Raising a lower bound a few operators at a time: 7 electrons in 6 orbitals of Ni(CO)₅⁺ with its C10–O11 bond stretched to 2.20 Å

Ni(CO)₅⁺, square pyramidal at the metal, with its C10–O11 bond stretched from 1.15 to 2.20 Å. Bond lengths in Å: Ni–C10 1.76. We keep 7 electrons in 6 atom-centred combinations of ROHF/6-31G orbitals of the doublet, and freeze the other 90. They are 1 = d(Ni→C10), 2 = sp(C10→Ni), 3 = pz(O11), 4 = p(O11), 5 = pz(C10), 6 = p(C10).

Let a_p and b_p remove an up and a down electron from orbital p, and E_pq = a_p†a_q + b_p†b_q. Then H = Σ h_pq E_pq + ½ Σ (pq|rs) (E_pq E_rs − δ_qr E_ps) is defined by these rounded integrals, with h_pq = h_qp and (pq|rs) = (qp|rs) = (rs|pq). Any others are set to zero. That can drop small repulsion integrals. With that and the rounding, this H is only a model of the active space. Energies are in millihartree.
h11 = −1810, h22 = −2496, h33 = −3411, h44 = −3409, h55 = −2317, h66 = −2366, h12 = 270, h14 = −1, h16 = 2, h26 = 4, h35 = −7, h46 = 3
(11|11) = 871, (11|22) = 365, (11|33) = 140, (11|44) = 140, (11|55) = 296, (11|66) = 305, (22|22) = 568, (22|33) = 218, (22|44) = 218, (22|55) = 485, (22|66) = 511, (33|33) = 794, (33|44) = 714, (33|55) = 220, (33|66) = 224, (44|44) = 792, (44|55) = 219, (44|66) = 226, (55|55) = 536, (55|66) = 508, (66|66) = 596
(12|12) = 13, (16|16) = 2, (25|25) = 32, (26|26) = 33, (34|34) = 40, (56|56) = 28
(11|12) = 31, (11|16) = −7, (11|35) = −2, (11|46) = −3, (22|12) = −25, (22|35) = −2, (22|46) = −5, (33|12) = −11, (33|35) = −4, (33|46) = −6, (44|12) = −11, (44|35) = −3, (44|46) = −7, (55|12) = −13, (55|35) = −2, (55|46) = −4, (66|12) = −14, (66|16) = −2, (66|35) = −2, (66|46) = −5

E₀ is the lowest energy of this finite-basis H for N↑ = 4 up and N↓ = 3 down electrons. Write u_p = a_p†a_p and d_p = b_p†b_p for the occupations. ⟨H⟩ is linear in the moments, the expectation values of normal-ordered products, which make up the reduced density matrices (RDMs). As H is real, we can take the state to be real, so that a product and its adjoint have the same moment. Minimizing ⟨H⟩ over all values of the moments that meet a chosen set of necessary conditions is a semidefinite program, and gives a lower bound (the variational 2-RDM method, or bootstrap).

The N-representability conditions that we impose are:
- Sum rules: ⟨(N↑ − 4)X⟩ = ⟨(N↓ − 3)X⟩ = 0, where X is 1, a_p†a_q or b_p†b_q.
- Box bounds: a product of occupations has a moment between 0 and 1, and any other moment is within ±0.5.
- ⟨A†A⟩ ≥ 0 for each single operator A that is a product of one or two creators or annihilators.
- The square O†O has ⟨O†O⟩ ≥ 0 for every real combination O of the operators in a chosen basis, so that their moment matrix ⟨A†B⟩ is positive semidefinite. It has a block for each way of changing N↑ and N↓: a†a (with b†b and 1), a†b, b†a, aa, ba, bb, a†a†, a†b†, b†b†, a, b, a† and b†. Complete blocks give the P (pair), Q (hole pair) and G (particle–hole) conditions.

This H is small enough to diagonalize, so we do that first. To make a trial state, we take the main kets of the exact lowest state, and optimize and round their amplitudes. This trial state, which we don't normalize, gives an upper bound. In its kets, pq creates the singlet pair a_p†b_q† + a_q†b_p†, pp creates a_p†b_p†, and a lone p creates a_p†.
ψ = 100|22 33 44 5⟩ − 90|12 33 44 5⟩ + 40|11 33 44 5⟩ − 9|12 33 46 5⟩ + 9|22 33 46 5⟩ − 8|25 33 44 1⟩ + 6|12 44 55 3⟩ − 6|22 44 55 3⟩ − 5|33 44 66 5⟩ + 4|11 33 46 5⟩ − 3|11 44 55 3⟩
Its energy is U ≈ −12787.294, and its correlation energy, counted from the determinant of its most occupied natural orbitals, is 21. The orbitals hold 0.68, 1.31, 2.00, 1.98, 1.00 and 0.02 electrons, each rounded separately. By the gap we mean U minus the lower bound, and by a gain or loss a rise or fall of the lower bound. We also solve with complete blocks beforehand, and use that bound and E₀ to judge our progress and decide when to stop.

We start from 137 operators, and add 9 by a quick search that, after each solve, takes the candidate with the highest estimated gain per operator. That gives this basis:
Block a†a: all but a1†a3, a1†a4, a2†a3, a2†a4, a3†a1, a3†a2, u3, a3†a5, a4†a1, a4†a2, u4, a4†a5, a5†a3, a5†a4, a6†a4, b1†b3, b1†b4, b2†b3, b2†b4, b3†b1, b3†b2, d3, b3†b4, b3†b5, b3†b6, b4†b1, b4†b2, d4, b4†b5, b5†b3, b5†b4, b6†b3 and b6†b4
Block a†b: a1†b1, a1†b2, a1†b5, a1†b6, a2†b1, a2†b2, a2†b5, a2†b6, a5†b1, a5†b2, a5†b5, a5†b6, a6†b1, a6†b2, a6†b5, a6†b6
Block b†a: b1†a1, b1†a2, b1†a5, b1†a6, b2†a1, b2†a2, b2†a5, b2†a6, b5†a1, b5†a2, b5†a5, b5†a6, b6†a1, b6†a2, b6†a5, b6†a6
Block aa: a2a1, a5a1, a6a1, a5a2, a6a2, a6a5
Block ba: b1a1, b2a1, b5a1, b6a1, b1a2, b2a2, b5a2, b6a2, b1a5, b2a5, b5a5, b6a5, b1a6, b2a6, b5a6, b6a6
Block bb: b2b1, b5b1, b6b1, b5b2, b6b2, b6b5
Block a†a†: a1†a2†, a1†a5†, a1†a6†, a2†a5†, a2†a6†, a5†a6†
Block a†b†: a1†b1†, a1†b2†, a1†b5†, a1†b6†, a2†b1†, a2†b2†, a2†b5†, a2†b6†, a5†b1†, a5†b2†, a5†b5†, a5†b6†, a6†b1†, a6†b2†, a6†b5†, a6†b6†
Block b†b†: b1†b2†, b1†b5†, b1†b6†, b2†b5†, b2†b6†, b5†b6†
Block a: all but a3 and a4
Block b: all but b3 and b4
Block a†: all but a4†
Block b†: all but b4†
The bound is then −12802.93.

At each step we look for single operators or small groups that would rule out the current minimizer, and shortlist them, mainly by cheap estimates that use ψ. We try each candidate by solving again, and keep the one that raises the bound most per operator. Those that we show or work through are picked afterwards: the winner, and a sample that favours large gains and violations. Choices are made before rounding, and ties or very near ties are broken arbitrarily. Gains, losses and computed bounds follow from the rounded gaps, so a very small gain or loss shows as zero. Moments, matrix entries, weights and other diagnostics are each rounded from unrounded values, so they can disagree in the last digits, or show as zero when small. Numbers are computed in floating point unless they are called proved. Proved bounds are rounded outwards, and the windows between them come from the printed numbers, as do percentages. By the minimizer we mean the optimal moments, taken near their analytic centre if they aren't unique.

In tables, O combines the new operators, and perhaps some already in the basis, so that its square has a negative average at the minimizer.

Steps 1 and 2, showing only what we keep:
step | gap | add | O | ⟨O†O⟩ | in ψ | gain
1 | 15.64 | a3†a5 | a3†a5 + d5 | −0.49 | 0.007 | 3.00
2 | 12.64 | b3†b5 | b3†b5 + 0.8 u6 + 0.5 d6 | −0.34 | 0.014 | 2.95

The dual solution is a certificate: it writes ⟨H⟩ as the bound plus nonnegative terms, such as weighted squares. A term's slack is its value in ψ, so the slacks add up to the gap and show where the bound, or ψ, falls short. In a tight certificate, an operator's square can therefore have a large weight only if the operator nearly annihilates ψ. A certificate's split into squares isn't unique, so squares that we quote in different places can come from different splits.

Step 3. The gap is 9.69. We try 30 candidates, and show 7.
(a) The minimizer has ⟨u2a1†a4⟩ = 0.5 (0.00 in ψ; coefficient 0 in ⟨H⟩), ⟨d5a1†a4⟩ = 0.25 (0.00 in ψ; coefficient 0 in ⟨H⟩), ⟨u1⟩ = 0.32, ⟨u2⟩ = 0.68, ⟨d5⟩ = 0.01, ⟨u1u4⟩ = 0.31 and ⟨u2d5⟩ = 0.01. For O = a4†a1 − 0.6 d5 − 0.5 u2,
⟨O†O⟩ = [⟨u1⟩ − ⟨u1u4⟩] + 0.36⟨d5⟩ + 0.25⟨u2⟩ − 1.2⟨d5a1†a4⟩ − ⟨u2a1†a4⟩ + 0.6⟨u2d5⟩ = 0.01 + 0.00 + 0.17 − 0.30 − 0.50 + 0.01 = −0.61, against 0.18 in ψ.
Adding a4†a1 would constrain ⟨u2a1†a4⟩ and ⟨u5a1†a4⟩, whose box-bound terms have slack 0.3 + 0.3 = 0.6. It gains 0.89.
(b) The minimizer has ⟨d3a3†a5⟩ = 0.5 (0.00 in ψ; coefficient −8 in ⟨H⟩, counting every term with this moment), ⟨u5⟩ = 0.98, ⟨d3⟩ = 0.99, ⟨u3u5⟩ = 0.98 and ⟨a3†a5⟩ = 0.00. For O = a3†a5 − 0.8 d3 + 0.5,
⟨O†O⟩ = [⟨u5⟩ − ⟨u3u5⟩] + 0.64⟨d3⟩ + 0.25 − 1.6⟨d3a3†a5⟩ + ⟨a3†a5⟩ − 0.8⟨d3⟩ = 0.00 + 0.63 + 0.25 − 0.80 + 0.00 − 0.79 = −0.71, against 0.091 in ψ.
Adding d3 would constrain ⟨d3a3†a5⟩, whose box-bound term has slack 1.0. It gains 1.80.
Gains from other candidates: u3 → 1.56; a3†b3† and a3†b5† → 0.83; a3†b3† and a5†b3† → 1.00; b4†b6† → 1.00; a4† → 0.98.
We keep d3, which counts the down electrons in pz(O11). To see why d3 and the constant go together, note that d3|12 33 44 5⟩ = |12 33 44 5⟩. So this ket of ψ is annihilated by d3 − 1. Its square averages to 0.004 in ψ, against 1.0 for d3 alone. The new certificate has d3 in the square of d5 + 0.99 d1 + 0.99 d3 − 2.14 + …, with weight 71.

Step 4. The gap is 7.89. We try 31 candidates, and show 11.
Slack in each block or other part of the certificate, leaving out any that rounds to zero: box bounds 3.7, a†a 2.8, a†b 0.7, b†a 0.1, ba 0.4, a†b† 0.2.
Terms with most slack, taking at most one from each block: the square of d1 − 0.72 u5 + 0.72 u1 − 0.6 u6 + … with weight 57 has 1.2; 2.0(0.5 − ⟨b1†b4⟩) has 1.0.
(a) The minimizer has ⟨d5b1†b4⟩ = 0.33 (0.00 in ψ; coefficient 0 in ⟨H⟩), ⟨b1†b4⟩ = 0.5 (0.00 in ψ; coefficient −2 in ⟨H⟩), ⟨d1⟩ = 0.37, ⟨d4⟩ = 0.98, ⟨d5⟩ = 0.01, ⟨d1d4⟩ = 0.36 and ⟨d1d5⟩ = 0.00. For O = d5 − 0.7 b1†b4 + 0.6 d1,
⟨O†O⟩ = ⟨d5⟩ + 0.49[⟨d4⟩ − ⟨d1d4⟩] + 0.36⟨d1⟩ − 1.4⟨d5b1†b4⟩ + 1.2⟨d1d5⟩ − 0.84⟨b1†b4⟩ = 0.01 + 0.30 + 0.13 − 0.46 + 0.00 − 0.42 = −0.44, against 0.45 in ψ.
Adding b1†b4 would constrain ⟨b1†b4⟩, whose box-bound term has slack 1.0. It gains 1.33.
(b) For O = b4†b1 − d5,
⟨O†O⟩ = [⟨d1⟩ − ⟨d1d4⟩] + ⟨d5⟩ − 2⟨d5b1†b4⟩ = 0.01 + 0.01 − 0.66 = −0.64, against 0.010 in ψ.
Adding b4†b1 would constrain ⟨b1†b4⟩, whose box-bound term has slack 1.0. It gains 0.99.
(c) The minimizer has ⟨u3b3†b5⟩ = 0.5 (0.06 in ψ; coefficient −8 in ⟨H⟩), ⟨u3⟩ = 1.00, ⟨d3d5⟩ = 0.00 and ⟨b3†b5⟩ = 0.08. For O = b3†b5 − 0.8 u3 + 0.5,
⟨O†O⟩ = [⟨d5⟩ − ⟨d3d5⟩] + 0.64⟨u3⟩ + 0.25 − 1.6⟨u3b3†b5⟩ + ⟨b3†b5⟩ − 0.8⟨u3⟩ = 0.01 + 0.64 + 0.25 − 0.80 + 0.08 − 0.80 = −0.62, against 0.056 in ψ.
Adding u3 would constrain ⟨u3b3†b5⟩, whose box-bound term has slack 0.9. It gains 1.56.
Gains from other candidates: a4†a1 → 0.88; a4†a2 → 0.36; u4 → 1.56; a4a2 → 0.32; b4a6 → 0.00; a4†a6† → 0.99; a3†b4† and a3†b6† → 0.73; b4†b6† → 0.99.
We keep u3, which counts the up electrons in pz(O11).

Step 5. The gap is 6.33. We try 30 candidates, and show 13.
(a) The minimizer has ⟨d5b1†b4⟩ = 0.33 (0.00 in ψ; coefficient 0 in ⟨H⟩), ⟨b1†b4⟩ = 0.5 (0.00 in ψ; coefficient −2 in ⟨H⟩), ⟨d1⟩ = 0.37, ⟨d4⟩ = 0.98, ⟨d5⟩ = 0.01, ⟨d1d4⟩ = 0.36 and ⟨d1d5⟩ = 0.00. For O = d5 − 0.7 b1†b4 + 0.6 d1,
⟨O†O⟩ = ⟨d5⟩ + 0.49[⟨d4⟩ − ⟨d1d4⟩] + 0.36⟨d1⟩ − 1.4⟨d5b1†b4⟩ + 1.2⟨d1d5⟩ − 0.84⟨b1†b4⟩ = 0.01 + 0.30 + 0.13 − 0.46 + 0.00 − 0.42 = −0.44, against 0.45 in ψ.
Adding b1†b4 gains 1.35.
(b) For O = b4†b1 − d5,
⟨O†O⟩ = [⟨d1⟩ − ⟨d1d4⟩] + ⟨d5⟩ − 2⟨d5b1†b4⟩ = 0.01 + 0.01 − 0.66 = −0.64, against 0.010 in ψ.
Adding b4†b1 gains 1.00.
(c) The minimizer has ⟨u3a1†a4⟩ = 0.5 (0.00 in ψ; coefficient 0 in ⟨H⟩), ⟨u3⟩ = 1.00, ⟨u1u3⟩ = 0.32 and ⟨u3u4⟩ = 0.98. For O = a4†a3 + 0.5 a1†a3,
⟨O†O⟩ = [⟨u3⟩ − ⟨u3u4⟩] + 0.25[⟨u3⟩ − ⟨u1u3⟩] − ⟨u3a1†a4⟩ = 0.02 + 0.17 − 0.50 = −0.31, against 0.18 in ψ.
Adding a1†a3 gains 0.33.
Gains from other candidates: a4†a1 → 0.94; a6†a4 → 1.19; b3†b4 → 0.67; b6†b4 → 1.28; b1†a4, b4†a1 and b4†a4 → 0.00; a4a2 → 0.33; b4a1, b4a2 and b1a4 → 0.42; b4†b6† → 0.99; a4† → 0.97; b4† → 0.99.
We keep b1†b4, which moves an electron from p(O11) to d(Ni→C10). Note that b1†b6|22 33 46 5⟩ = b1†b4|22 33 44 5⟩. These kets have amplitudes 9 and 100 in ψ, so they cancel in b1†b6 − 0.09 b1†b4. Its square averages to 0.0011 in ψ, against 0.0069 for b1†b6 alone. The new certificate has b1†b4 in the square of b1†b6 + 0.72 b2†b6 − 0.19 b1†b4 − 0.24 + …, with weight 41.

Step 6. The gap is 4.98. We try 29 candidates, and show 11.
Terms with most slack: the square of d1 + 0.87 u1 − 0.83 u5 − 0.76 b2†b1 + … with weight 51 has 0.9; the square of a1†b6 + 0.62 a6†b1 + 0.52 a6†b2 − 0.28 a2†b6 + … with weight 44 has 0.5.
(a) The minimizer has ⟨a1†a4⟩ = 0.50 (0.00 in ψ; coefficient −2 in ⟨H⟩), ⟨u1⟩ = 0.32 and ⟨u4⟩ = 0.99. For O = a4† + 0.5 a1†,
⟨O†O⟩ = [1 − ⟨u4⟩] + 0.25[1 − ⟨u1⟩] − ⟨a1†a4⟩ = 0.01 + 0.17 − 0.50 = −0.32, against 0.18 in ψ.
Adding a4† gains 0.98.
(b) The minimizer has ⟨a1†a4⟩ = 0.50 (0.00 in ψ; coefficient −2 in ⟨H⟩). For A = a6†a1, B = a6†a2 and C = a6†a4,
⟨A†A⟩ = ⟨u1⟩ − ⟨u1u6⟩ = 0.30
⟨A†B⟩ = ⟨a1†a2⟩ − ⟨u6a1†a2⟩ = −0.44, ⟨B†B⟩ = ⟨u2⟩ − ⟨u2u6⟩ = 0.67
⟨A†C⟩ = ⟨a1†a4⟩ − ⟨u6a1†a4⟩ = 0.50, ⟨B†C⟩ = ⟨a2†a4⟩ − ⟨u6a2†a4⟩ = 0.00, ⟨C†C⟩ = ⟨u4⟩ − ⟨u4u6⟩ = 0.97
So O = A + 0.5B − 0.4C has ⟨O†O⟩ = −0.22, against 0.20 in ψ.
Adding a6†a4 gains 1.36.
(c) The minimizer has ⟨a3†b4†b3a6⟩ = 0.072 (0.00 in ψ; coefficient 0 in ⟨H⟩), ⟨u6⟩ = 0.03, ⟨d4⟩ = 0.98, ⟨u3u6⟩ = 0.03 and ⟨d3d4⟩ = 0.98. For O = a3†a6 − 0.9 b3†b4,
⟨O†O⟩ = [⟨u6⟩ − ⟨u3u6⟩] + 0.81[⟨d4⟩ − ⟨d3d4⟩] − 1.8⟨a3†b4†b3a6⟩ = 0.000 + 0.000 − 0.130 = −0.130, against 0.003 in ψ.
Adding b3†b4 gains 0.53.
Gains from other candidates: a1†a4 → 0.92; a4†a1 → 0.93; a4†a2 → 0.43; b4†b1 → 0.32; a4†b5 → 0.00; b4†a1 and b4†a4 → 0.01; a4a2 → 0.33; a4†a6† → 1.00.
We keep a6†a4, which moves an electron from p(O11) to p(C10).

Step 7. The gap is 3.62. We try 29 candidates, and show 11.
Terms with most slack: the square of u5 − 0.93 d1 + 0.83 u6 + 0.7 b2†b1 + … with weight 62 has 0.6; the square of a2†b2 + 0.96 a5†b5 − 0.92 a6†b6 − 0.48 a1†b2 + … with weight 30 has 0.27; the square of b5a5 + 0.75 b6a6 + 0.31 b2a2 + 0.16 b1a2 + … with weight 46 has 0.22.
(a) The minimizer has ⟨u5b3†b5⟩ = 0.100 (0.06 in ψ; coefficient −4 in ⟨H⟩), ⟨u5d5⟩ = 0.000 (0.004 in ψ) and ⟨u5d3⟩ = 0.98. For O = b5a5 − 0.1 b3a5,
⟨O†O⟩ = ⟨u5d5⟩ + 0.01⟨u5d3⟩ − 0.2⟨u5b3†b5⟩ = 0.0000 + 0.0098 − 0.0200 = −0.0102, against 0.0013 in ψ.
Adding b3a5 gains 0.66.
(b) The minimizer has ⟨u1a2†a4⟩ = −0.18 (0.00 in ψ; coefficient 0 in ⟨H⟩), ⟨u2a1†a4⟩ = 0.13 (0.00 in ψ; coefficient 0 in ⟨H⟩), ⟨u1⟩ = 0.32, ⟨u2⟩ = 0.68, ⟨u1u2⟩ = 0.00, ⟨u2u4⟩ = 0.67 and ⟨a1†a2⟩ = −0.44. For O = a4†a2 + 0.8 u1 + 0.5 a1†a2,
⟨O†O⟩ = [⟨u2⟩ − ⟨u2u4⟩] + 0.64⟨u1⟩ + 0.25[⟨u2⟩ − ⟨u1u2⟩] + 1.6⟨u1a2†a4⟩ − ⟨u2a1†a4⟩ + 0.8⟨a1†a2⟩ = 0.01 + 0.20 + 0.17 − 0.29 − 0.13 − 0.35 = −0.39, against 0.023 in ψ.
Adding a4†a2 gains 0.15.
(c) The minimizer has ⟨a2†a4⟩ = −0.18 (0.00 in ψ; coefficient 0 in ⟨H⟩), ⟨a1†a4⟩ = 0.13 (0.00 in ψ; coefficient −2 in ⟨H⟩) and ⟨u4⟩ = 0.99. For O = a4† − 0.8 a2† + 0.6 a1†,
⟨O†O⟩ = [1 − ⟨u4⟩] + 0.64[1 − ⟨u2⟩] + 0.36[1 − ⟨u1⟩] + 1.6⟨a2†a4⟩ − 1.2⟨a1†a4⟩ + 0.96⟨a1†a2⟩ = 0.01 + 0.20 + 0.24 − 0.29 − 0.16 − 0.42 = −0.42, against 0.030 in ψ.
Adding a4† gains 0.14.
Gains from other candidates: a4†a1 → 0.14; a4†a5 → 0.02; b3†b4 → 0.41; a1†b3 → 0.24; b3b2 → 0.32; b4b2 → 0.08; a4†a6† → 0.15; b1†b4† → 0.02.
We keep b3a5, which takes a pair from pz(O11) and pz(C10). Note that b5a5|12 44 55 3⟩ = −b3a5|12 33 44 5⟩. These kets have amplitudes 6 and −90 in ψ, so they cancel in b5a5 − 0.067 b3a5. Its square averages to 0.00012 in ψ, against 0.0043 for b5a5 alone. The new certificate has b3a5 in the square of b5a5 − 0.08 b3a5, with weight 143.

Step 8. The gap is 2.963. We try 29 candidates, and show 11.
(a) The minimizer has ⟨a5†b3†b2a6⟩ = 0.041 (0.00 in ψ; coefficient 0 in ⟨H⟩), ⟨a5†b3†b1a6⟩ = −0.031 (0.000 in ψ; coefficient 0 in ⟨H⟩), ⟨u5⟩ = 0.987, ⟨u6⟩ = 0.026, ⟨u5d1⟩ = 0.36, ⟨u5d2⟩ = 0.62, ⟨u6d3⟩ = 0.026 and ⟨u5b1†b2⟩ = −0.46. For O = b3†a6 + 0.7 b2†a5 − 0.5 b1†a5,
⟨O†O⟩ = [⟨u6⟩ − ⟨u6d3⟩] + 0.49[⟨u5⟩ − ⟨u5d2⟩] + 0.25[⟨u5⟩ − ⟨u5d1⟩] − 1.4⟨a5†b3†b2a6⟩ + ⟨a5†b3†b1a6⟩ + 0.7⟨u5b1†b2⟩ = 0.000 + 0.180 + 0.157 − 0.057 − 0.031 − 0.322 = −0.073, against 0.014 in ψ.
Adding b3†a6 gains 0.011. The new minimizer satisfies this square mainly by moving ⟨a5†b3†b2a6⟩ from 0.041 to 0.001.
(b) The minimizer has ⟨u1d6⟩ = 0.011 (0.004 in ψ) and ⟨b4†b6⟩ = 0.120 (0.096 in ψ; coefficient 6 in ⟨H⟩). For A = a1†b6 and B = a1†b4,
⟨A†A⟩ = ⟨d6⟩ − ⟨u1d6⟩ = 0.0044
⟨A†B⟩ = ⟨b4†b6⟩ − ⟨u1b4†b6⟩ = 0.090, ⟨B†B⟩ = ⟨d4⟩ − ⟨u1d4⟩ = 0.68
So O = A − 0.1B has ⟨O†O⟩ = −0.0068, against 0.0011 in ψ.
Adding a1†b4 gains 0.369.
(c) The minimizer has ⟨u1a2†a4⟩ = −0.18 (0.00 in ψ; coefficient 0 in ⟨H⟩), ⟨u2a1†a4⟩ = 0.13 (0.00 in ψ; coefficient 0 in ⟨H⟩), ⟨u1⟩ = 0.32, ⟨u2⟩ = 0.68, ⟨u1u2⟩ = 0.00, ⟨u2u4⟩ = 0.67 and ⟨a1†a2⟩ = −0.44. For O = a4†a2 + 0.8 u1 + 0.5 a1†a2,
⟨O†O⟩ = [⟨u2⟩ − ⟨u2u4⟩] + 0.64⟨u1⟩ + 0.25[⟨u2⟩ − ⟨u1u2⟩] + 1.6⟨u1a2†a4⟩ − ⟨u2a1†a4⟩ + 0.8⟨a1†a2⟩ = 0.01 + 0.20 + 0.17 − 0.29 − 0.13 − 0.35 = −0.39, against 0.023 in ψ.
Adding a4†a2 gains 0.153.
Gains from other candidates: a4†a1 → 0.149; a4†a5 → 0.004; b3†b4 → 0.562; a4†b6 → 0.000; b3†a1, b3†a2 and b3†a4 → 0.064; b4†a2 and b4†a4 → 0.147; a4†a6† → 0.164; b2†b4† → 0.007.
We keep b3†b4, which moves an electron from p(O11) to pz(O11). Since b3†b4 puts an electron into the nearly full pz(O11), it nearly annihilates ψ, and its square averages to only 0.0043 there. The new certificate has b3†b4 in the square of a3†a4 + 0.97 a4†a3 + 0.95 b3†b4 + 0.61 b5†b6 + …, with weight 33, and its cross terms with b3†b4 supply 62 of the coefficient 80 of ⟨a3†b4†b3a4⟩ in ⟨H⟩.

Step 9. The gap is 2.401. We try 29 candidates, and show 12.
Slack by part: a†a 1.43, a†b 0.38, b†a 0.07, ba 0.36, a†b† 0.16.
Terms with most slack: the square of u6 + 0.99 u5 − 0.73 d1 − 1.11 + … with weight 72 has 0.5; the square of a1†b6 − 0.61 a2†b2 − 0.32 a5†b5 − 0.28 a2†b6 + … with weight 39 has 0.22; the square of b5a5 − 0.55 b6a6 − 0.23 b2a2 − 0.16 b2a1 + … with weight 80 has 0.17.
(a) The minimizer has ⟨u1d6⟩ = 0.009 (0.004 in ψ) and ⟨b4†b6⟩ = 0.107 (0.096 in ψ; coefficient 6 in ⟨H⟩). For A = a1†b6 and B = a1†b4,
⟨A†A⟩ = ⟨d6⟩ − ⟨u1d6⟩ = 0.0035
⟨A†B⟩ = ⟨b4†b6⟩ − ⟨u1b4†b6⟩ = 0.077, ⟨B†B⟩ = ⟨d4⟩ − ⟨u1d4⟩ = 0.68
So O = A − 0.1B has ⟨O†O⟩ = −0.0051, against 0.0011 in ψ.
Adding a1†b4 gains 0.351.
(b) The minimizer has ⟨d5b1†b2⟩ = 0.0030 (−0.002 in ψ; coefficient −26 in ⟨H⟩), ⟨d2b3†b5⟩ = 0.059 (0.040 in ψ; coefficient −4 in ⟨H⟩), ⟨d1d5⟩ = 0.005, ⟨d2d3⟩ = 0.62, ⟨d2d5⟩ = 0.004 and ⟨b1†b5†b3b2⟩ = −0.045. For O = b5b2 − 0.8 b5b1 − 0.1 b3b2,
⟨O†O⟩ = ⟨d2d5⟩ + 0.64⟨d1d5⟩ + 0.01⟨d2d3⟩ − 1.6⟨d5b1†b2⟩ − 0.2⟨d2b3†b5⟩ + 0.16⟨b1†b5†b3b2⟩ = 0.0040 + 0.0032 + 0.0062 − 0.0048 − 0.0118 − 0.0072 = −0.0104, against 0.0001 in ψ.
Adding b3b2 gains 0.252.
(c) The minimizer has ⟨u1a2†a4⟩ = −0.20 (0.00 in ψ; coefficient 0 in ⟨H⟩), ⟨u2a1†a4⟩ = 0.15 (0.00 in ψ; coefficient 0 in ⟨H⟩), ⟨u1⟩ = 0.32, ⟨u2⟩ = 0.68, ⟨u1u2⟩ = 0.00, ⟨u1u4⟩ = 0.31 and ⟨a1†a2⟩ = −0.44. For O = a4†a1 − 0.8 a2†a1 − 0.5 u2,
⟨O†O⟩ = [⟨u1⟩ − ⟨u1u4⟩] + 0.64[⟨u1⟩ − ⟨u1u2⟩] + 0.25⟨u2⟩ + 1.6⟨u1a2†a4⟩ − ⟨u2a1†a4⟩ + 0.8⟨a1†a2⟩ = 0.01 + 0.20 + 0.17 − 0.32 − 0.15 − 0.35 = −0.44, against 0.020 in ψ.
Adding a4†a1 gains 0.176.
Gains from other candidates: a4†a2 → 0.172; a4†a5 → 0.003; b4†b1 → 0.304; a1†b3 → 0.264; a4†b6 → 0.000; b3b1 → 0.226; a4†a6† → 0.189; a4†b1† → 0.000; a4† → 0.178.
We keep a1†b4, which moves an electron from p(O11) to d(Ni→C10) and flips its spin. Note that a1†b6|22 33 46 5⟩ = a1†b4|22 33 44 5⟩. These kets have amplitudes 9 and 100 in ψ, so they cancel in a1†b6 − 0.09 a1†b4. Its square averages to 0.0010 in ψ, against 0.0069 for a1†b6 alone. The new certificate has a1†b4 in the square of a1†b6 + 0.26 a2†b6 − 0.11 a1†b4 + …, with weight 101.

Step 10. The gap is 2.050. We try 29 candidates, and show 12.
(a) The minimizer has ⟨u1a2†a4⟩ = −0.20 (0.00 in ψ; coefficient 0 in ⟨H⟩), ⟨u1u2⟩ = 0.00 and ⟨u1u4⟩ = 0.31. For O = a2a1 + 0.5 a4a1,
⟨O†O⟩ = ⟨u1u2⟩ + 0.25⟨u1u4⟩ + ⟨u1a2†a4⟩ = 0.000 + 0.078 − 0.200 = −0.122, against 0.081 in ψ.
Adding a4a1 gains 0.000. The new minimizer satisfies this square mainly by moving ⟨u1a2†a4⟩ from −0.20 to 0.00.
(b) The minimizer has ⟨a1†b2†b4a6⟩ = 0.13 (0.00 in ψ; coefficient 0 in ⟨H⟩), ⟨u6⟩ = 0.02, ⟨d2⟩ = 0.63, ⟨u1u6⟩ = 0.01 and ⟨d2d4⟩ = 0.62. For O = a1†a6 − b4†b2,
⟨O†O⟩ = [⟨u6⟩ − ⟨u1u6⟩] + [⟨d2⟩ − ⟨d2d4⟩] − 2⟨a1†b2†b4a6⟩ = 0.01 + 0.01 − 0.26 = −0.24, against 0.016 in ψ.
Adding b4†b2 gains 0.121.
Gains from other candidates: a2†a4 → 0.155; a4†a1 → 0.165; a4†a2 → 0.170; a4†b6 → 0.001; b4†a1 → 0.357; a4a1 and a4a2 → 0.000; b3b1, b4b3 and b5b4 → 0.185; b3b2, b4b3 and b5b4 → 0.199; a4†a6† → 0.177; a4† → 0.169.
We keep b4†a1, which moves an electron from d(Ni→C10) to p(O11) and flips its spin. Note that b4†a1|12 33 46 5⟩ = −b6†a1|12 33 44 5⟩. These kets have amplitudes −9 and −90 in ψ, so they cancel in b4†a1 + 0.1 b6†a1. Its square averages to 0.00010 in ψ, against 0.0036 for b4†a1 alone. The new certificate has b4†a1 in the square of b4†a1 + 0.18 b6†a1 + 0.07 b1†a6 + 0.06 b2†a6 + …, with weight 65.

Step 11. The gap is 1.693. We try 29 candidates, and show 12.
Slack by part: a†a 1.00, a†b 0.24, b†a 0.07, ba 0.30, a†a† 0.03, a†b† 0.05.
Terms with most slack: the square of u6 + 0.98 u5 + 0.87 u2 − 2.53 + … with weight 139 has 0.35; the square of b5a5 − 0.4 b6a6 − 0.21 b2a2 − 0.18 b2a1 + … with weight 108 has 0.17.
(a) The minimizer has ⟨u1d5⟩ = 0.010 (0.004 in ψ) and ⟨b3†b5⟩ = 0.091 (0.065 in ψ; coefficient −14 in ⟨H⟩). For A = a1†b5 and B = a1†b3,
⟨A†A⟩ = ⟨d5⟩ − ⟨u1d5⟩ = 0.0014
⟨A†B⟩ = ⟨b3†b5⟩ − ⟨u1b3†b5⟩ = 0.063, ⟨B†B⟩ = ⟨d3⟩ − ⟨u1d3⟩ = 0.68
So O = A − 0.1B has ⟨O†O⟩ = −0.0044, against 0.0010 in ψ.
Adding a1†b3 gains 0.355.
(b) The minimizer has ⟨d5b1†b2⟩ = 0.0034 (−0.002 in ψ; coefficient −26 in ⟨H⟩), ⟨d2b3†b5⟩ = 0.057 (0.040 in ψ; coefficient −4 in ⟨H⟩), ⟨d1d5⟩ = 0.005, ⟨d2d3⟩ = 0.63, ⟨d2d5⟩ = 0.004 and ⟨b1†b5†b3b2⟩ = −0.043. For O = b5b2 − 0.8 b5b1 − 0.1 b3b2,
⟨O†O⟩ = ⟨d2d5⟩ + 0.64⟨d1d5⟩ + 0.01⟨d2d3⟩ − 1.6⟨d5b1†b2⟩ − 0.2⟨d2b3†b5⟩ + 0.16⟨b1†b5†b3b2⟩ = 0.0040 + 0.0032 + 0.0063 − 0.0054 − 0.0114 − 0.0069 = −0.0102, against 0.0001 in ψ.
Adding b3b2 gains 0.270.
Gains from other candidates: a4†a1 → 0.162; a4†a2 → 0.163; a4†a5 → 0.000; a2†b3 → 0.315; a4†b6 → 0.000; b3†a6 → 0.030; b3b1 → 0.259; a4†a6† → 0.170; a4†b1† → 0.000; a4† → 0.161.
We keep a1†b3, which moves an electron from pz(O11) to d(Ni→C10) and flips its spin.

Step 12. The gap is 1.338. We try 29 candidates, and show 10.
The off-diagonal moments that lower the minimizer's energy most, relative to ψ, are ⟨a2†b2†b6a6⟩ = −0.023 (−0.018 in ψ; coefficient 66 in ⟨H⟩), ⟨a1†a4⟩ = 0.14 (0.00 in ψ; coefficient −2 in ⟨H⟩), ⟨a2†b5†b2a5⟩ = −0.028 (−0.024 in ψ; coefficient 64 in ⟨H⟩) and ⟨b3†b5⟩ = 0.078 (0.065 in ψ; coefficient −14 in ⟨H⟩).
add | O | ⟨O†O⟩ | in ψ | gain
a4†a1 | a4†a1 − 0.8 a2†a1 − 0.5 u2 | −0.42 | 0.020 | 0.146
a4†a2 | a4†a2 + 0.8 u1 + 0.5 a1†a2 | −0.42 | 0.023 | 0.183
b4†b1 | a2†a6 − b4†b1 | −0.12 | 0.011 | 0.076
a4†b5 | a2†b5 − a4†b5 | −0.19 | 0.002 | 0.000
b3†a6 | b3†a6 + 0.6 b2†a5 − 0.4 b1†a5 | −0.033 | 0.011 | 0.016
a4a1 | a2a1 + 0.5 a4a1 | −0.11 | 0.081 | 0.000
a4a1, a4a2 | a2a1 + 0.8 a4a1 + 0.5 a4a2 | −0.43 | 0.020 | 0.000
b1a4, b2a4 | b1a2 + b1a4 + 0.9 b2a2 + 0.7 b2a4 | −0.29 | 0.027 | 0.000
a4†a6† | a4†a6† − 0.8 a2†a6† + 0.5 a1†a6† | −0.44 | 0.016 | 0.157
a4† | a4† − 0.8 a2† + 0.6 a1† | −0.44 | 0.030 | 0.151
We keep a4†a2, which moves an electron from sp(C10→Ni) to p(O11). Since a4†a2 puts an electron into the nearly full p(O11), it nearly annihilates ψ, and its square averages to only 0.0060 there. The new certificate has a4†a2 in the square of a4†a2 + 0.21 u1 + 0.21 u3 − 0.63 + …, with weight 98.

Step 13. The gap is 1.155. We try 29 candidates, and show 9.
Terms with most slack: the square of u5 + 0.9 u6 + 0.82 u3 − 2.29 + … with weight 106 has 0.15; the square of a2†b2 + 0.97 a5†b5 − 0.57 a1†b2 − 0.47 a6†b6 + … with weight 54 has 0.14; the square of a1†a2† − 0.03 a1†a6† + … with weight 71 has 0.08.
add | O | ⟨O†O⟩ | in ψ | gain
b4†b1 | a2†a6 − b4†b1 | −0.12 | 0.011 | 0.075
b4†a2 | b1†a6 + b4†a2 | −0.12 | 0.016 | 0.110
b3a4, b5a4 | b5a4 − 0.8 b5a1 − 0.1 b3a4 | −0.0066 | 0.0062 | 0.000
b4a6 | b4a6 − 0.9 b1a2 − 0.7 b2a2 | −0.10 | 0.016 | 0.095
a2†a4† | a1†a2† − 0.9 a2†a4† | −0.026 | 0.0038 | 0.015
a6†b4† | a6†b4† − 0.8 a2†b1† + 0.7 a1†b2† | −0.10 | 0.011 | 0.077
b1†b4† | b1†b4† − 0.5 b1†b2† + 0.1 b1†b6† | −0.0027 | 0.0010 | 0.029
b1†b4†, b2†b4† | b1†b4† + 0.7 b2†b4† + 0.15 b1†b6† | −0.0043 | 0.00026 | 0.035
a4† | a4† − 0.3 a2† + 0.25 a1† + 0.1 a6† | −0.0039 | 0.0045 | 0.008
We keep b4†a2, which moves an electron from sp(C10→Ni) to p(O11) and flips its spin.

Step 14. The gap is 1.045. We try 29 candidates.
As a check, we then solve for each operator not yet in block a†a, with these gains: a1†a3 → 0.000; a1†a4 → 0.010; a2†a3 → 0.000; a2†a4 → 0.026; a3†a1 → 0.001; a3†a2 → 0.005; a4†a1 → 0.071; u4 → 0.000; a4†a5 → 0.002; a5†a3 → 0.016; a5†a4 → 0.001; b1†b3 → 0.000; b2†b3 → 0.000; b2†b4 → 0.016; b3†b1 → 0.001; b3†b2 → 0.012; b3†b6 → 0.018; b4†b1 → 0.008; b4†b2 → 0.003; d4 → 0.000; b4†b5 → 0.001; b5†b3 → 0.043; b5†b4 → 0.000; b6†b3 → 0.002; b6†b4 → 0.010.
And for each not yet in block a†b: a2†b3 → 0.003; a2†b4 → 0.053; a3†b1 → 0.000; a3†b2 → 0.001; a3†b3 → 0.000; a3†b4 → 0.000; a3†b5 → 0.005; a3†b6 → 0.001; a4†b1 → 0.000; a4†b2 → 0.035; a4†b3 → 0.000; a4†b4 → 0.001; a4†b5 → 0.000; a4†b6 → 0.001; a5†b3 → 0.000; a5†b4 → 0.000; a6†b3 → 0.001; a6†b4 → 0.003.
The best of these is also the best of our candidates. We keep a4†a1, which moves an electron from d(Ni→C10) to p(O11). The new certificate has a4†a1 in the square of a4†a2 − 0.65 a4†a1 + 0.17 a6†a2 + 0.015 + …, with weight 40, and its cross terms with a4†a1 supply −0.78 of the coefficient −2 of ⟨a1†a4⟩ in ⟨H⟩.

Step 15. The gap is 0.974. We try 30 candidates, and show 9.
Slack by part: a†a 0.47, a†b 0.24, b†a 0.10, ba 0.09, a†a† 0.03, a†b† 0.04.
Off the diagonal, the energy is lowered most by ⟨a2†b5†b2a5⟩ = −0.028 (−0.024 in ψ; coefficient 64 in ⟨H⟩), ⟨b3†b5⟩ = 0.077 (0.065 in ψ; coefficient −14 in ⟨H⟩), ⟨a2†b6†b2a6⟩ = −0.0023 (0.0000 in ψ; coefficient 66 in ⟨H⟩) and ⟨a5†b6†b5a6⟩ = −0.0024 (0.0000 in ψ; coefficient 56 in ⟨H⟩).
add | O | ⟨O†O⟩ | in ψ | gain
b3†b2 | b3†b2 + 0.6 a5†a2 + 0.5 a5†a1 + 0.1 b5†b2 | −0.0047 | 0.00037 | 0.011
b4†b1 | a4†a6 + 0.9 b4†b1 − 0.1 d3 | −0.021 | 0.0032 | 0.004
a2†b4 | a2†b6 − 0.5 a1†b6 − 0.2 a2†b4 + 0.1 a1†b4 + 0.06 a6†b1 | −0.0013 | 0.00021 | 0.052
a3†b1, a3†b4 | a3†b1 − a3†b4 | −0.0087 | 0 | 0.000
b3b2 | b5b2 − 0.6 b5b1 − 0.1 b3b2 | −0.0018 | 0.00013 | 0.018
a1†a4† | a1†a4† + 0.17 a1†a6† − 0.1 a2†a6† | −0.00036 | 0.00028 | 0.009
a5†b3† | a5†b3† + 0.9 a2†b2† − 0.4 a1†b1† | −0.011 | 0.0015 | 0.006
b1†b3† | b1†b3† + 0.08 b1†b5† | −0.00063 | 0.00024 | 0.012
b1†b4† | b1†b4† − 0.6 b1†b2† + 0.1 b1†b6† | −0.0014 | 0.0014 | 0.001
We keep a2†b4, which moves an electron from p(O11) to sp(C10→Ni) and flips its spin. The new certificate has a2†b4 in the square of a2†b6 − 0.28 a1†b6 − 0.12 a2†b4 + 0.1 a6†b1 + …, with weight 82.

Step 16. The gap is 0.922. We try 38 candidates, and show 7.
Gains from some candidates: a2†b3 → 0.002; b1†a4 → 0.001; b3†a6 → 0.003; b3b2 → 0.017; a1†a4† → 0.011; a5†b3† → 0.004; b1†b3† → 0.016.
A larger group can help where its members can't. So when progress is slow, we may also add many of a block's operators at once, and repeatedly drop those that the certificate needs least. Of the groups along the way that are small enough for one step (never over 14) and keep over 15% of the gain that the pruning starts with, we take the one that gains most per operator. Blocks that are hardly violated or lack fewer than four operators are left out. A dash means that the operators added gain too little to be worth pruning, or that pruning left no such group.
block | lowest eigenvalue if complete | missing operators | gain from all | group left by pruning | its gain | per operator
a†a | −0.011 | 24 | 0.260 | b3†b2, b3†b6, b6†b3 | 0.104 | 0.035
a†b | −0.0037 | 17 | 0.128 | a3†b1, a3†b2, a3†b3, a3†b4, a4†b3, a4†b4, a6†b3, a6†b4 | 0.081 | 0.010
b†a | −0.012 | 18 | 0.012 | – | – | –
aa | −0.00021 | 9 | 0.000 | – | – | –
ba | −0.0060 | 19 | 0.024 | – | – | –
bb | −0.0017 | 9 | 0.031 | – | – | –
a†a† | −0.0010 | 9 | 0.052 | a1†a3†, a1†a4†, a2†a3† | 0.040 | 0.013
a†b† | −0.014 | 20 | 0.182 | a2†b3†, a3†b1†, a3†b2†, a3†b3†, a3†b4†, a3†b5†, a4†b3†, a4†b4†, a4†b5†, a5†b3†, a5†b4†, a6†b3†, a6†b4† | 0.176 | 0.014
b†b† | −0.0022 | 9 | 0.037 | – | – | –
We keep b3†b2, b3†b6 and b6†b3.

Step 17. The gap is 0.818. We try 29 candidates, and show 9.
Terms with most slack: the square of u5 + 0.82 d5 + 0.8 u6 − 1.54 + … with weight 38 has 0.13; the square of a2†b2 + 0.9 a5†b5 − 0.46 a1†b2 − 0.38 a6†b6 + … with weight 70 has 0.12.
add | O | ⟨O†O⟩ | in ψ | gain
a1†a4 | b2†b6 − 0.8 b1†b6 + 0.6 a1†a6 + 0.4 a2†a6 − 0.1 a1†a4 − 0.07 a6†a1 | −0.00066 | 0.0014 | 0.006
b2†b3 | b2†b5 + 0.6 b1†b5 + 0.4 a2†a5 − 0.25 a1†a5 − 0.13 b2†b3 | −0.0020 | 0.00085 | 0.033
b3†a6 | b3†a6 + 0.5 b2†a5 − 0.4 b1†a5 | −0.016 | 0.0076 | 0.002
b1a4 | b6a1 + b6a2 + 0.5 b2a6 − 0.4 b1a6 + 0.1 b1a4 | −0.0010 | 0.0012 | 0.003
b3b2 | b5b1 − 0.9 b5b2 + 0.13 b3b2 | −0.0014 | 0.00048 | 0.009
a1†a4† | a1†a4† + 0.15 a1†a6† − 0.08 a2†a6† | −0.00037 | 0.00015 | 0.011
a2†a4† | a2†a4† − 0.5 a1†a2† + 0.13 a2†a6† | −0.00036 | 0.00047 | 0.009
a5†b3† | a5†b3† − 0.5 a6†b2† + 0.4 a6†b1† | −0.015 | 0.0081 | 0.007
b1†b3†, b2†b3† | b2†b3† + 0.8 b1†b3† + 0.12 b1†b5† | −0.0012 | 0.00039 | 0.006
We keep b2†b3, which moves an electron from pz(O11) to sp(C10→Ni). The new certificate has b2†b3 in the square of b2†b5 + 0.34 a2†a5 + 0.34 b1†b5 − 0.1 b2†b3 + …, with weight 34, and its cross terms with b2†b3 supply −6.7 of the coefficient −14 of ⟨b3†b5⟩ in ⟨H⟩.

With 19 operators added, the bound is −12788.079 and the gap is 0.785. We stop here, because little is left to gain in this way.

Gains from completing one block: a†a → 0.123; a†b → 0.077; b†a → 0.004; aa → 0.000; ba → 0.021; bb → 0.003; a†a† → 0.033; a†b† → 0.103; b†b† → 0.007.
Completing every block, which gives all of P, Q and G, would leave a gap of 0.443. Adding the T1 and T2 conditions as well, ⟨O†O + OO†⟩ ≥ 0 for every cubic O, would leave 0.288.

To see which of the first 16 choices still matter, we take each out of the final basis in turn:
operators | gain when added | loss if removed now
a3†a5 | 3.00 | 3.99
b3†b5 | 2.95 | 4.15
d3 | 1.80 | 1.914
u3 | 1.56 | 1.735
b1†b4 | 1.35 | 0.152
a6†a4 | 1.36 | 0.179
b3a5 | 0.66 | 0.480
b3†b4 | 0.562 | 0.341
a1†b4 | 0.351 | 0.200
b4†a1 | 0.357 | 0.204
a1†b3 | 0.355 | 0.067
a4†a2 | 0.183 | 0.113
b4†a2 | 0.110 | 0.180
a4†a1 | 0.071 | 0.057
a2†b4 | 0.052 | 0.059
b3†b2, b3†b6, b6†b3 | 0.104 | 0.137

The sum-of-squares certificate for the conditions that we chose, rounded to rational numbers and verified in exact arithmetic, proves E₀ ≥ −12788.080. These are some of its main squares:
weight | operator | slack
487 | b1a1 + 0.23 b1a2 − 0.12 b2a2 + 0.08 b6a6 + … | 0.01
166 | a2†b2 − 0.44 a1†b2 + 0.36 a1†b1 + 0.14 a2†b1 + … | 0.07
109 | a2†b2† − 0.63 a1†b2† + 0.58 a1†b1† − 0.49 a2†b1† + … | 0.04
101 | d2 + 0.92 b2†b1 + 0.69 u2 − 1.18 + … | 0.06
64 | b2†a1 − 0.64 b1†a2 − 0.6 b1†a1 + 0.6 b2†a2 + … | 0.05
61 | b1a2 − 0.7 b2a1 + 0.33 b2a2 − 0.06 b6a2 + … | 0.001

With the trial state, we have proved −12788.080 ≤ E₀ ≤ −12787.294, a window of 0.786, or 3.7% of ψ's correlation energy. Our earlier diagonalization gave E₀ ≈ −12787.582, so the lower bound is off by 0.498 and the upper by 0.288.